Zero-point energy of ⁴⁰Ca³¹P from local energies

The ²Π state of ⁴⁰Ca³¹P, not rotating and with electron spin ignored, is modelled in cm⁻¹ on the whole line by

H = −1.633 d²/dx² + V, V = 19380y² + 300y³ + 400y⁴, y = 1 − e⁻ˣ < 1.

Here x = 1.3(r − 2.523) for a bond length r in Å, and the reduced mass 17.449 u gives the kinetic coefficient K = 1.633. V was fitted to B3LYP/def2-TZVPP energies from 2.26 to 2.93 Å (rms error 3 cm⁻¹ about its unrounded minimum) and made to keep a single well outside that range; the rounded numbers define H.

Enclose the lowest eigenvalue E₀, and test the spectroscopic formulas for ⁴⁰Ca³¹P against it. All claims are about this model, not about experiment.

Bounds, including any figure marked "at least", are rounded outwards (lower ones down, upper ones up). Slacks and percentages come from the printed numbers.

Expanding, V = 19380(x² − 0.9845x³ + 0.5808x⁴ + …). Perturbation theory then gives levels Y₀₀ + ωₑ(v + ½) − ωₑxₑ(v + ½)², with ωₑ = 2√(1.633·19380) = 355.7951096, ωₑxₑ = 1.5452585 and Dunham's constant Y₀₀ = 0.0093939.

A Morse curve D(y − η)² has levels (2v + 1)√(KD)(1 − η) − K(v + ½)². With D = 19323.7 and η = 0, V minus that curve is about 56.3y² + 300y³ + 400y⁴, which is at least 0 (lowest at y = 0.000). So

E₀ ≥ √(1.633·19323.7) − 1.633/4 ≥ 177.23.

For A = d/dx + W(y), H = K A†A + U with U = V − KW² + K(1 − y)dW/dy, so E₀ ≥ min U. A linear W repeats the Morse comparison. A term wy² in W would cancel the 300y³ at w ≈ 0.843, and keeps U bounded below for |w| < √(400/1.633) = 15.7. Take

W = −0.49226 + 108.945y + 0.843y²,
U ≈ 177.5115 − 0.0007652y − 3.496y² + 0.04849y³ + 398.8y⁴.

U has minima 177.5039 at y = −0.066 and 177.5038 at y = 0.066, so E₀ ≥ 177.503. That removes 94% of the Morse bound's slack. It is still 0.018 under the best upper bound below, 177.5205560. In an uncertified grid solution the discarded K⟨A†A⟩ accounts for under 10⁻⁵ cm⁻¹, and the rest is the mean of U above the bound.

From above, take φ = exp(−108.51x − 109e⁻ˣ). Integrating by parts, 218⟨yⁿ⁺¹⟩ = (0.98 − n)⟨yⁿ⟩ + n⟨yⁿ⁻¹⟩, so ⟨y⟩ = 0.004495, ⟨y²⟩ = 0.00458674354, ⟨y³⟩ = 1.9781×10⁻⁵ and ⟨y⁴⟩ = 6.29370×10⁻⁵. The kinetic energy is 1.633·108.51/2, and

E₀ ≤ ⟨H⟩ ≈ 88.5984150 + 88.8910898 + 0.0059344 + 0.0251748, at most 177.520615.

The local energy Hφ/φ ≈ 177.605 − 3.56y − 21.67y² + 300y³ + 400y⁴ has variance σ² = 0.059125. Also V ≥ 19300y², which puts E₁ above 528.9. Temple's inequality, E₀ ≥ ⟨H⟩ − σ²/(E₁ − ⟨H⟩), then lowers ⟨H⟩ by 0.059125/(528.9 − 177.520615) ≈ 0.0001683, to E₀ ≥ 177.520445.

Now multiply φ by a polynomial F(y). Any positive ψ gives Barta's bound E₀ ≥ min Hψ/ψ, which is the factorization with W = −ψ′/ψ; a linear program chooses F for it. Temple's bound uses the F of lowest energy (Ritz's). Each slack is the distance below 177.5205560, relative to the anharmonic shift |E₀ − ωₑ/2| = 0.377.

degree ≤ | Barta | slack | Temple | slack | Ritz (upper) | time
0 | 158.97 | 4920% | 177.520445 | 0.029% | 177.520615 | 300 ms
2 | 177.33 | 51% | 177.520472 | 0.022% | 177.520599 | 400 ms
4 | 177.492 | 7.6% | 177.5205557 | 8.0×10⁻⁵% | 177.5205561 | 500 ms
6 | 177.52010 | 0.12% | 177.5205559 | 2.7×10⁻⁵% | 177.5205560 | 700 ms
8 | 177.520539 | 0.0045% | 177.5205559 | 2.7×10⁻⁵% | 177.5205560 | 1.3 s

Barta's certificate for degree ≤ 6 is F = 1 + 0.0023617y + 0.025987y² − 0.26032y³ − 0.477y⁴ − 0.359y⁵ + 0.068y⁶. Its local energy dips to 177.520111 at y = −0.133, 177.520103 at y = −0.011 and 177.520112 at y = 0.101, while φ has an rms width of 0.068 in y. Sturm's theorem shows that neither F nor (H − 177.5201)(Fφ)/φ has a root with y ≤ 1.

Barta's bound passes Temple's for φ alone at degree 8. For ⁴⁰Ca³¹P the best enclosure is 177.5205559 ≤ E₀ ≤ 177.5205560 cm⁻¹. Hence ωₑ/2 = 177.898 is too high by at least 0.37, ωₑ/2 − ωₑxₑ/4 = 177.51124 is too low by at least 0.0093 and ωₑ/2 − ωₑxₑ/4 + Y₀₀ = 177.5206341 is too high by at least 7.8×10⁻⁵.

Gaps and ratios use the printed bounds unless stated. Intermediate decimals and uncertified values are each rounded from full precision. The final lower bound is the table's at degree 6, and the worked certificates are lower rungs.